A few dressed operators in place of all of T1 and T2: 8 electrons in 7 orbitals of the molecule C#CN=O with its C2–N bond stretched to 3.05 Å

The molecule C₂HNO (SMILES C#CN=O, with its heavy atoms numbered from the left), with its C2–N bond stretched from 1.31 to 3.05 Å. It lies in the xy plane. Bond lengths in Å: C1–C2 1.22; N–O 1.21. We keep 8 electrons in 7 atom-centred combinations of RHF/cc-pVDZ orbitals, and freeze the other 20. They are 1 = sp(C2→N), 2 = p(N→C2), 3 = p(O), 4 = pz(C1), 5 = pz(C2), 6 = p(C1), 7 = px(C2).

H = Σ h_pq E_pq + ½ Σ (pq|rs)(E_pq E_rs − δ_qr E_ps), where E_pq = a_p†a_q + b_p†b_q, and a and b annihilate up and down electrons. Our bounds are for this finite model, defined by these rounded integrals, with h_pq = h_qp, (pq|rs) = (qp|rs) = (rs|pq) and all others zero. Repulsion integrals under 2 were replaced by their mean field. All energies are in millihartree.
h11 = −2720, h22 = −2200, h33 = −2289, h44 = −2213, h55 = −2588, h66 = −2213, h77 = −2588, h12 = 1, h13 = −15, h16 = −8, h17 = 11, h23 = −147, h26 = −3, h27 = 3, h36 = 1, h37 = −3, h45 = −140, h67 = −140
(11|11) = 630, (11|22) = 220, (11|33) = 158, (11|44) = 283, (11|55) = 539, (11|66) = 283, (11|77) = 539, (22|22) = 715, (22|33) = 379, (22|44) = 133, (22|55) = 183, (22|66) = 133, (22|77) = 184, (33|33) = 826, (33|44) = 103, (33|55) = 136, (33|66) = 103, (33|77) = 136, (44|44) = 614, (44|55) = 352, (44|66) = 550, (44|77) = 342, (55|55) = 622, (55|66) = 342, (55|77) = 558, (66|66) = 614, (66|77) = 352, (77|77) = 622
(12|12) = 3, (14|14) = 3, (15|15) = 74, (16|16) = 3, (17|17) = 74, (23|23) = 5, (45|45) = 7, (46|46) = 32, (57|57) = 32, (67|67) = 7
(11|12) = −4, (11|13) = 8, (11|23) = −3, (11|45) = −20, (11|67) = −20, (22|12) = −19, (22|17) = −10, (22|23) = 2, (22|27) = 2, (22|45) = −2, (22|67) = −2, (33|12) = −7, (33|13) = 2, (33|17) = −2, (33|23) = −3, (44|12) = −5, (44|13) = 2, (44|17) = 2, (44|23) = −2, (44|45) = −11, (44|67) = −10, (55|12) = −4, (55|13) = 7, (55|17) = 2, (55|23) = −3, (55|27) = 2, (55|45) = −11, (55|67) = −10, (66|12) = −5, (66|13) = 2, (66|16) = −2, (66|17) = 3, (66|23) = −2, (66|45) = −10, (66|67) = −11, (77|12) = −4, (77|13) = 7, (77|17) = 2, (77|23) = −3, (77|27) = 2, (77|45) = −10, (77|67) = −11
(14|15) = −10, (15|24) = 2, (15|25) = 4, (16|17) = −10, (17|26) = 2, (17|27) = 4, (45|67) = 5, (46|57) = 5

Can we bound the energy E of the lowest singlet to within 1 with a few well-chosen sums of cubic operators? The variational 2-RDM (two-electron reduced density matrix) lower bound, or bootstrap, is a semidefinite program. Its unknowns are the one- and two-body moments (expectation values), and it minimizes ⟨H⟩ under conditions that the true state meets. The moments that it finds, the minimizer, need not be those of any state. They can be taken real, and averaged over spin rotations and the changes of orbitals' signs that leave H unchanged. We start with the sum rules ⟨N⟩ = 8, ⟨E_pq N⟩ = 8⟨E_pq⟩ and ⟨S²⟩ = 0, and with ⟨O†O⟩ ≥ 0 for every O that removes two electrons (the P condition), adds two (Q) or moves one (G). The three-index conditions T1 and T2 are large, so we impose them only on a few chosen operators, such as eigenvectors of their matrices at the current minimizer. Each can give a separate inequality, or a row of a small matrix, which covers their combinations too. At each step we try further conditions, shortlist them by their results, and from that list keep the cheapest that meets the target, or else the cheapest that gains at least two thirds as much as the best.

For orbital 1, say, α1 = a1†a1, β1 = b1†b1, α1′ = 1 − α1, n1 = E11, m1 = 2 − n1, q1 = n1 − 1, S1 is its spin, and s1 projects on single occupation. A configuration lists the number of electrons in each orbital. The upper bound comes from a trial state, here the lowest singlet eigenvector, at −12030.69. Its main configurations, with their weights rounded down, are 1121111 26.7%, 1211111 9.2%, 1120211 7.1%, 1121102 7.0%, 1121120 5.9%, 1122011 5.9%. Numbers are computed in floating point unless they are called proved. Proved bounds are rounded outwards. Unproved energies and gains can be off by 1 in their last digit, as we round them so that they add up. Working uses the printed numbers, an expectation value given without working uses the unrounded moments, and a 0 may be a small number rounded.

Step 1. P, Q and G give −12050.33, which leaves a gap of 19.64. We show a few of the moments, rounded, in units of 10⁻³. We mostly pick ones that differ a lot from the trial state's, or that a test below depends on.
moment | meaning | trial state | minimizer
q1 | excess electrons in sp(C2→N) | 145 | 286
q5 | excess electrons in pz(C2) | 4 | −59
s1 | sp(C2→N) singly occupied | 833 | 684
q1q5 | excess electrons in sp(C2→N) times excess electrons in pz(C2) | −18 | −73
S1·S5 | spin correlation of sp(C2→N) and pz(C2) | 72 | 93
E51² | a pair from sp(C2→N) to pz(C2) | −7 | −58
E71² | a pair from sp(C2→N) to px(C2) | −10 | −61
Against the trial state, the minimizer changes the terms of H that move no electrons by −47.3. Among the others, it saves most on moving a pair from sp(C2→N) to pz(C2) (−3.8), then a pair from sp(C2→N) to px(C2) (−3.8), then two electrons from pz(C1) and p(C1) to pz(C2) and px(C2) (−1.1).

Erdahl's T1 condition is ⟨O†O + OO†⟩ ≥ 0 for any sum O of products of three annihilators. The three-body terms cancel. T2 is like T1, but for products of a creator followed by two annihilators.
We count one eigenvector for each spin multiplet, and mark the quartets with a star. T1's lowest eigenvalues are −28, −27, −27, −21, −20, −19, −18, −18. T2's lowest eigenvalues are −30*, −27, −25, −23, −22, −21*, −21, −21*. The lowest eigenvector of T2 begins 0.66 a1†b2b1 − 0.36 a1†b3b1 + 0.26 a5†b5b2 + 0.23 a7†b7b2 + 0.20 a2†b2b1. These terms carry 73% of its weight, and on their own give ⟨O†O + OO†⟩ = 2, so the small terms are what makes it negative.

To find the numbered tests, we scan thousands of simple three-index inequalities at the minimizer, and pick a few that it breaks, favouring short ones with a large estimated gain.

(1) This tests the spins and occupations of sp(C2→N), pz(C1) and pz(C2) with the T1 operators u = b1a4a5, v = a1a4b5 and w = a2a5b5, writing (u,v) for ⟨u†v + vu†⟩.
(u,u) = ⟨β1α4α5 + β1′α4′α5′⟩ = ⟨¼ + ¼ q1q4 + ¼ q1q5 + ¼ q4q5 − ⅓ S1·S4 − ⅓ S1·S5 + ⅓ S4·S5⟩ = 250 + ¼(17) + ¼(−73) + ¼(−330) − ⅓(−100) − ⅓(93) + ⅓(−451) = 5.5
(v,v) = ⟨α1α4β5 + α1′α4′β5′⟩ = ⟨¼ + ¼ q1q4 + ¼ q1q5 + ¼ q4q5 + ⅓ S1·S4 − ⅓ S1·S5 − ⅓ S4·S5⟩ = 250 + ¼(17) + ¼(−73) + ¼(−330) + ⅓(−100) − ⅓(93) − ⅓(−451) = 239.5
(w,w) = ⟨α2α5β5 + α2′α5′β5′⟩ = ⟨½ − ½ s5 + ½ q2q5⟩ = 500 − ½(647) + ½(4) = 178.5
(u,v) = ⟨−a1†b5†b1a5⟩ = ⟨⅔ S1·S5⟩ = ⅔(93) = 62
(u,w) = ⟨a2†b5†b1a4⟩ = ⟨⅙ E21E54 + ⅓ E51E24⟩ = ⅙(475) + ⅓(−195) ≈ 14.2
(v,w) = ⟨a2†a5†a4a1⟩ = ⟨⅙ E21E54 − ⅙ E51E24⟩ = ⅙(475) − ⅙(−195) ≈ 112
For O = 7u − 2v + w, (O,O) = 49(5.5) + 4(239.5) + 178.5 − 28(62) + 14(14.2) − 4(112) ≈ −579, which is impossible. The trial state gives 168. Mixing in 579/747 ≈ 78% of the trial state would repair it, so alone it can close at most that much of the gap.

T2′ extends T2 by letting each of its two squares add its own single annihilators, on any of the same orbitals, to O. Three sets in braces give the orbitals for each of O's three factors. Eigenvectors halfway to the trial state are taken at the mean of its moments and the minimizer's.
A condition's cost is its number of Lagrange multipliers: one for an equation or inequality, and r(r + 1)/2 for each spin block with r rows, which makes 3724 for P, Q and G. Its gain is the rise in the bound when we add it and solve again.
To search for good orbitals for a type of condition, we estimate the gains of many choices, solve with up to three of the most promising, and list the best. Other candidates may just take the orbitals of a numbered test. In all we solve with 13 conditions, and list 11.
condition | cost | gain
(1) alone | 1 | 0.69
6 lowest T1 eigenvectors as separate inequalities | 6 | 8.21
6 lowest T2 eigenvectors as separate inequalities | 6 | 5.07
12 lowest T1 eigenvectors as separate inequalities | 12 | 8.59
6 lowest T2 eigenvectors halfway to the trial state as one matrix | 12 | 5.09
12 lowest T2 eigenvectors as separate inequalities | 12 | 6.07
6 lowest T2 eigenvectors as one matrix | 13 | 5.17
6 lowest T1 eigenvectors as one matrix | 21 | 8.58
6 lowest T1 eigenvectors halfway to the trial state as one matrix | 21 | 10.66
T2 on {6,7}†{5}{4,5} | 24 | 1.39
T2′ on the commutators [H, a_p] | 231 | 0.03
We keep the 6 lowest T1 eigenvectors as separate inequalities, and the gap falls to 11.43.

Step 2. The unit is now 10⁻⁴.
moment | meaning | trial state | minimizer
q1 | excess electrons in sp(C2→N) | 1454 | 2192
s1 | sp(C2→N) singly occupied | 8335 | 7532
S2·S6 | spin correlation of p(N→C2) and p(C1) | 492 | 284
E51² | a pair from sp(C2→N) to pz(C2) | −67 | −321
E23q7 | an electron from p(O) to p(N→C2), times excess electrons in px(C2) | −89 | −275

T1's lowest eigenvalues are −215, −185, −183, −144, −140, −128*, −127*, −115. T2's lowest eigenvalues are −254, −219, −206, −192*, −190, −183, −179*, −166. The lowest eigenvector of T2 begins 0.25 a1†b1a1 + 0.22 a2†a6b1 − 0.21 a2†a2b1 + 0.20 a7†a7b1 + 0.20 a6†a6b1. These terms carry 24% of its weight, and on their own give ⟨O†O + OO†⟩ = 271.

(2) This tests the amplitude for moving an electron from p(O) to p(N→C2) with the T2 operators u = b2†a6a7 and v = b3†a6a7.
(u,u) = ⟨β2′α6α7 + β2α6′α7′⟩ = ⟨¼ − ¼ q2q6 − ¼ q2q7 + ¼ q6q7 + ⅓ S2·S6 + ⅓ S2·S7 + ⅓ S6·S7⟩ = −22, which is already impossible
(v,v) = ⟨β3′α6α7 + β3α6′α7′⟩ = ⟨¼ − ¼ q6 − ¼ q7 + ¼ m3q6 + ¼ m3q7 + ¼ q6q7 + ⅓ S3·S6 + ⅓ S3·S7 + ⅓ S6·S7⟩ = 160
(u,v) = ⟨b2†b3 − b2†b3α6 − b2†b3α7⟩ = ⟨−⅙ E23 − ⅓ E23q6 − ⅓ E23q7 − ⅙ E63E26 − ⅙ E73E27⟩ = 147
For O = 2u − v, (O,O) = 4(−22) + 160 − 4(147) = −516, which is impossible. The trial state gives 122. So alone it can close at most 516/638 ≈ 81% of the gap.

Braces limit O to some orbitals.
We solve with 12 conditions, and list 10.
condition | cost | gain
lowest T1 eigenvector | 1 | 0.86
lowest T2 eigenvector | 1 | 0.52
(2) alone | 1 | 0.22
6 lowest T1 eigenvectors as separate inequalities | 6 | 1.01
6 lowest T2 eigenvectors as separate inequalities | 6 | 0.79
12 lowest T2 eigenvectors as separate inequalities | 12 | 0.82
6 lowest T1 eigenvectors as one matrix | 16 | 1.31
6 lowest T2 eigenvectors as one matrix | 16 | 0.99
T1 on {1,6,7} | 37 | 0.66
6 lowest T1 eigenvectors in one matrix with those kept | 67 | 2.95
We keep the 6 lowest T1 eigenvectors in one matrix with those kept, and the gap falls to 8.48.

Step 3.
moment | meaning | trial state | minimizer
q1 | excess electrons in sp(C2→N) | 1454 | 2310
s1 | sp(C2→N) singly occupied | 8335 | 7393
s4 | pz(C1) singly occupied | 6387 | 6517
E71² | a pair from sp(C2→N) to px(C2) | −100 | −411
E54n5 | an electron from pz(C1) to pz(C2), times electrons in pz(C2) | 4618 | 4351

T1's lowest eigenvalues are −151, −117, −106, −97, −93*, −92, −91, −91*. T2's lowest eigenvalues are −144, −142*, −135, −135*, −127*, −126, −125, −121. The lowest eigenvector of T1 begins 0.53 b7b6a1 − 0.37 a7b6b1 − 0.31 b2a2b1 − 0.24 b7a7b2 − 0.23 b7b6a6. These terms carry 62% of its weight, and on their own give ⟨O†O + OO†⟩ = 199.

(3) This tests the amplitude for moving an electron from pz(C1) to pz(C2) with the T1 operators u = a4b4a5 and v = a4a5b5.
(u,u) = ⟨α4β4α5 + α4′β4′α5′⟩ = ⟨½ − ½ s4 + ½ q4q5⟩ = 5000 − ½(6517) + ½(−3451) = 16
(v,v) = ⟨α4α5β5 + α4′α5′β5′⟩ = ⟨½ − ½ s5 + ½ q4q5⟩ = 5000 − ½(6413) + ½(−3451) = 68
(u,v) = ⟨b5†b4 − b5†b4α4 − b5†b4α5⟩ = ⟨−½ E54n5 + ½ E54m4⟩ = −½(4351) + ½(4553) = 101
For O = u − v, (O,O) = 16 + 68 − 2(101) = −118, which is impossible. The trial state gives 18.8.

We solve with 12 conditions, and list 10.
condition | cost | gain
lowest T1 eigenvector | 1 | 0.35
T1 on {4,5} | 3 | 0.19
6 lowest T1 eigenvectors as separate inequalities | 6 | 0.78
6 lowest T2 eigenvectors as separate inequalities | 6 | 0.53
6 lowest T2 eigenvectors as one matrix | 12 | 0.63
6 lowest T2 eigenvectors halfway to the trial state as one matrix | 13 | 0.68
6 lowest T1 eigenvectors as one matrix | 16 | 1.07
12 lowest T2 eigenvectors as one matrix | 43 | 0.76
T1 on {4}{4,5}{1,5,6,7} | 72 | 0.45
6 lowest T1 eigenvectors in one matrix with those kept | 139 | 1.78
We keep the 6 lowest T1 eigenvectors in one matrix with those kept, and the gap falls to 6.70.

Step 4.
moment | meaning | trial state | minimizer
q1q5 | excess electrons in sp(C2→N) times excess electrons in pz(C2) | −179 | −424
S1·S4 | spin correlation of sp(C2→N) and pz(C1) | −873 | −605
S2·S4 | spin correlation of p(N→C2) and pz(C1) | 532 | 280
E23 | an electron from p(O) to p(N→C2) | 4941 | 4978
E71² | a pair from sp(C2→N) to px(C2) | −100 | −234
Against the trial state, the minimizer changes the terms of H that move no electrons by −11.5. Among the others, it saves most on moving an electron from p(O) to p(N→C2) (−1.2), then a pair from sp(C2→N) to px(C2) (−1.0), then a pair from sp(C2→N) to pz(C2) (−0.9).

T1's lowest eigenvalues are −104, −94, −77, −71, −68, −63, −57, −56. T2's lowest eigenvalues are −143, −129, −111, −108, −105*, −102*, −96, −95. The lowest eigenvector of T2 begins 0.35 b2†b7b6 − 0.25 b1†b7b6 + 0.23 a2†b7a6 − 0.22 b3†b7b6 + 0.22 a2†b6a6. These terms carry 33% of its weight, and on their own give ⟨O†O + OO†⟩ = 188.

(4) This tests the spins and occupations of sp(C2→N), pz(C1) and pz(C2) with the T1 operators u = b1a4a5, v = a1a4b5 and w = a2a4b4.
(u,u) = ⟨β1α4α5 + β1′α4′α5′⟩ = ⟨¼ + ¼ q1q4 + ¼ q1q5 + ¼ q4q5 − ⅓ S1·S4 − ⅓ S1·S5 + ⅓ S4·S5⟩ = 23
(v,v) = ⟨α1α4β5 + α1′α4′β5′⟩ = ⟨¼ + ¼ q1q4 + ¼ q1q5 + ¼ q4q5 + ⅓ S1·S4 − ⅓ S1·S5 − ⅓ S4·S5⟩ = 2727
(w,w) = ⟨α2α4β4 + α2′α4′β4′⟩ = ⟨½ − ½ s4 + ½ q2q4⟩ = 1726
(u,v) = ⟨−a1†b5†b1a5⟩ = ⟨⅔ S1·S5⟩ = 383
(u,w) = ⟨−a5†b1†b4a2⟩ = ⟨−⅙ E12E54 − ⅓ E52E14⟩ = 46
(v,w) = ⟨a1†b5†b4a2⟩ = ⟨⅓ E12E54 + ⅙ E52E14⟩ = 962
For O = 16u − 3v + w, (O,O) = 256(23) + 9(2727) + 1726 − 96(383) + 32(46) − 6(962) = −8911, which is impossible. The trial state gives 6733. So alone it can close at most 8911/15644 ≈ 57% of the gap.

We solve with 12 conditions, and list 10.
condition | cost | gain
lowest T2 eigenvector | 1 | 0.22
(4) alone | 1 | 0.12
6 lowest T1 eigenvectors as separate inequalities | 6 | 0.33
6 lowest T2 eigenvectors as separate inequalities | 6 | 0.38
12 lowest T1 eigenvectors as separate inequalities | 12 | 0.54
6 lowest T2 eigenvectors as one matrix | 13 | 0.39
6 lowest T2 eigenvectors halfway to the trial state as one matrix | 16 | 0.44
6 lowest T1 eigenvectors as one matrix | 21 | 0.45
T1 on {4}{4,5}{1,2,3} | 51 | 0.24
6 lowest T1 eigenvectors in one matrix with those kept | 256 | 0.94
We keep the 6 lowest T1 eigenvectors in one matrix with those kept, and the gap falls to 5.76.

Step 5.
moment | meaning | trial state | minimizer
q1 | excess electrons in sp(C2→N) | 1454 | 1714
s1 | sp(C2→N) singly occupied | 8335 | 8076
S2·S6 | spin correlation of p(N→C2) and p(C1) | 492 | 385
E23 | an electron from p(O) to p(N→C2) | 4941 | 4981
E71² | a pair from sp(C2→N) to px(C2) | −100 | −191

T1's lowest eigenvalues are −55, −51, −44, −37, −26, −25, −19, −19. T2's lowest eigenvalues are −75, −75, −71, −64, −64, −59*, −57, −57.

condition | cost | gain
6 lowest T1 eigenvectors as separate inequalities | 6 | 0.51
6 lowest T2 eigenvectors as separate inequalities | 6 | 0.22
12 lowest T2 eigenvectors as separate inequalities | 12 | 0.27
6 lowest T2 eigenvectors as one matrix | 16 | 0.25
6 lowest T2 eigenvectors halfway to the trial state as one matrix | 16 | 0.37
6 lowest T1 eigenvectors as one matrix | 21 | 0.55
6 lowest T1 eigenvectors halfway to the trial state as one matrix | 21 | 0.70
6 lowest T1 eigenvectors in one matrix with those kept | 409 | 0.77
We keep the 6 lowest T1 eigenvectors halfway to the trial state as one matrix, and the gap falls to 5.06.

Step 6.
moment | meaning | trial state | minimizer
q1 | excess electrons in sp(C2→N) | 1454 | 1617
q5 | excess electrons in pz(C2) | 42 | −17
q7 | excess electrons in px(C2) | −49 | −117
E51² | a pair from sp(C2→N) to pz(C2) | −67 | −161
E71² | a pair from sp(C2→N) to px(C2) | −100 | −157

T1's lowest eigenvalues are −36, −32, −26, −22, −14, −14, −11, −8.5. T2's lowest eigenvalues are −65, −57, −56, −49, −48, −46, −39*, −37. The lowest eigenvector of T2 begins 0.41 a1†b2a2 − 0.28 a1†b1a1 − 0.22 a1†b3a2 + 0.22 a1†a3b2 − 0.21 b1†b2b1. These terms carry 39% of its weight, and on their own give ⟨O†O + OO†⟩ = 362.

condition | cost | gain
lowest T2 eigenvector | 1 | 0.15
6 lowest T1 eigenvectors as separate inequalities | 6 | 0.11
6 lowest T2 eigenvectors as separate inequalities | 6 | 0.26
6 lowest T1 eigenvectors as one matrix | 21 | 0.13
6 lowest T1 eigenvectors halfway to the trial state as one matrix | 21 | 0.14
6 lowest T2 eigenvectors as one matrix | 21 | 0.38
6 lowest T2 eigenvectors halfway to the trial state as one matrix | 21 | 0.61
T1 on {5,7}{6,7}{4,5,6} | 130 | 0.00
6 lowest T1 eigenvectors in one matrix with those kept | 598 | 0.40
We keep the 6 lowest T2 eigenvectors halfway to the trial state as one matrix, and the gap falls to 4.45.

We stop here, at our limit of six steps.

These six additions cost 510, and fall short of the target. Leaving out each addition in turn would lose 0.00, 0.00, 0.00, 1.17, 0.92 and 0.61. For comparison, P, Q and G would leave 4.36 with all of T1 at a cost of 6958, or 1.85 with all of T2′ at a cost of 74781.

For the conditions that we kept, the Lagrange multipliers write H as a constant plus terms with nonnegative expectation values (a sum-of-squares certificate, too long to print). Rounding them and the trial state, checking in exact arithmetic and rounding the result outwards proves −12035.15 ≤ E ≤ −12030.69.
Evaluating the certificate in the trial state shows where the remaining gap is, rounded so as to add up: 0.27 in P, 0.33 in Q, 2.69 in G, 0.82 in step 4's addition, 0.14 in step 5's addition and 0.20 in step 6's addition. The other conditions have under 0.01 each.